Delsarte–Yudin bounds for 37 pure states on ℂP³ with the Coulomb repulsion 1/r

N = 37 pure states of a system with 4 levels act as classical particles. Unit vectors x and y have the distance r = √(1 − |⟨x,y⟩|²). The energy E sums 1/r over all 666 pairs, and E₀ is its minimum.

Bounds are rounded outwards (lower ones down, upper ones up). Gaps come from the printed bounds.

With t = |⟨x,y⟩|², a pair has f(t) = 1/(1 − t)^(1/2). The zonal polynomials of ℂP³ are P₁ = (4t − 1)/3, P₂ = (15t² − 10t + 1)/6, P₃ = (56t³ − 63t² + 18t − 1)/10, P₄ = (210t⁴ − 336t³ + 168t² − 28t + 1)/15, … By the addition theorem, each structure factor S_k = 1 + (2/37) Σ_pairs P_k(t) is a sum of squares. For h = Σ c_k P_k,
E = 684.5 c₀ − 18.5 h(1) + Σ_pairs (f − h) + 18.5 Σ_(k≥1) c_k S_k,
so E₀ ≥ 684.5 c₀ − 18.5 h(1) if h ≤ f and c₁, c₂, … ≥ 0.

Where should h touch f? The uniform moments are ⟨t^j⟩ = 1/4, 1/10, 1/20, … If S₁ to S_m vanished, a particle's 36 partners would have Σ t^j = 37⟨t^j⟩ − 1 = 33/4, 27/10, 17/20, … up to j = m. Rule m, the Gauss or Radau quadrature for these sums, puts w partners at each root t of a polynomial. As f's derivatives are nonnegative, its Hermite interpolant there is an h ≤ f. Each has c_k ≥ 0, and proves E₀ ≥ 18.5 Σ w f. The last column is the rule's own 1 + Σ w P_(m+1)(t), which no real configuration can make negative. All entries are calculated from the unrounded t and w.
m | polynomial | t (w) | f(t) | lower bound | S_(m+1)
1 | 48t − 11 | 0.229 (36) | 1.139 | 758.5 | −2.0
2 | t(55t − 18) | 0 (10.79), 0.327 (25.21) | 1.000, 1.219 | 768.232 | 0.19
At m = 3, 105t² − 30t − 1 has a root outside (0, 1). Rule 2 has S₄ = 2.5, S₅ = 0.055, S₆ = 1.2, S₇ = 1.0, S₈ = 1.2, and nothing negative up to k = 14, so by duality those degrees add nothing.

For an explicit h of degree 2, round the nodes to 0, 0.33, 0.33 (doubled where h is tangent). Calculated unrounded and shown to 6 decimals, f's divided differences are
order 0: 1, 1.221694, 1.221694
order 1: 0.671801, 0.911712
order 2: 0.727003
h = 1 + 0.671801t + 0.727003t(t − 0.33)
= 1 + 0.43189t + 0.727003t²
= 1.180673 + 0.687419 P₁ + 0.290801 P₂.
Here f − h = t(t − 0.33)² f⁽³⁾(ξ)/6 ≥ 0, h(1) = 2.158893 and E₀ ≥ 768.23.

The best of 1000 numerical descents has, numerically, 9 kinds of site, with t from 5×10⁻⁶ to 0.412. Its verified energy gives 768.232 ≤ E₀ ≤ 768.614. Random positions average 799.20, so the correlation energy (the amount that the upper bound saves) is 30.59. Relative to the correlation energy, the gap is 33% at degree 1 and 1.2% at 2.

Of the remaining gap of 0.382, Σ (f − h) supplies 49.7% (all shares are uncertified, and from unrounded values). Here the trial's pairs are assigned to the relaxed optimum's nearest shell in t:
r | partners, relaxed | partners, trial | share of gap
0.820 | 25.2 | 24.76 | 30.5%
1.000 | 10.8 | 11.24 | 19.2%
The S_k supply 50.3%. Forbidding P_k at degree 2 adds the last column to the relative gap. A 0 means zero within the solvers' tolerance.
k | c_k | relaxed S_k | trial S_k | share of gap | loss
1 | 0.686 | 0 | 0.00047 | 1.6% | 334%
2 | 0.289 | 0 | 0.035 | 48.7% | 32%

No slack term can exceed the gap, so a ground state has every r ≥ 0.45 (by interval bounds on the last f − h; the trial's least is 0.767) and S₁ ≤ 0.382/(18.5c₁) ≤ 0.031.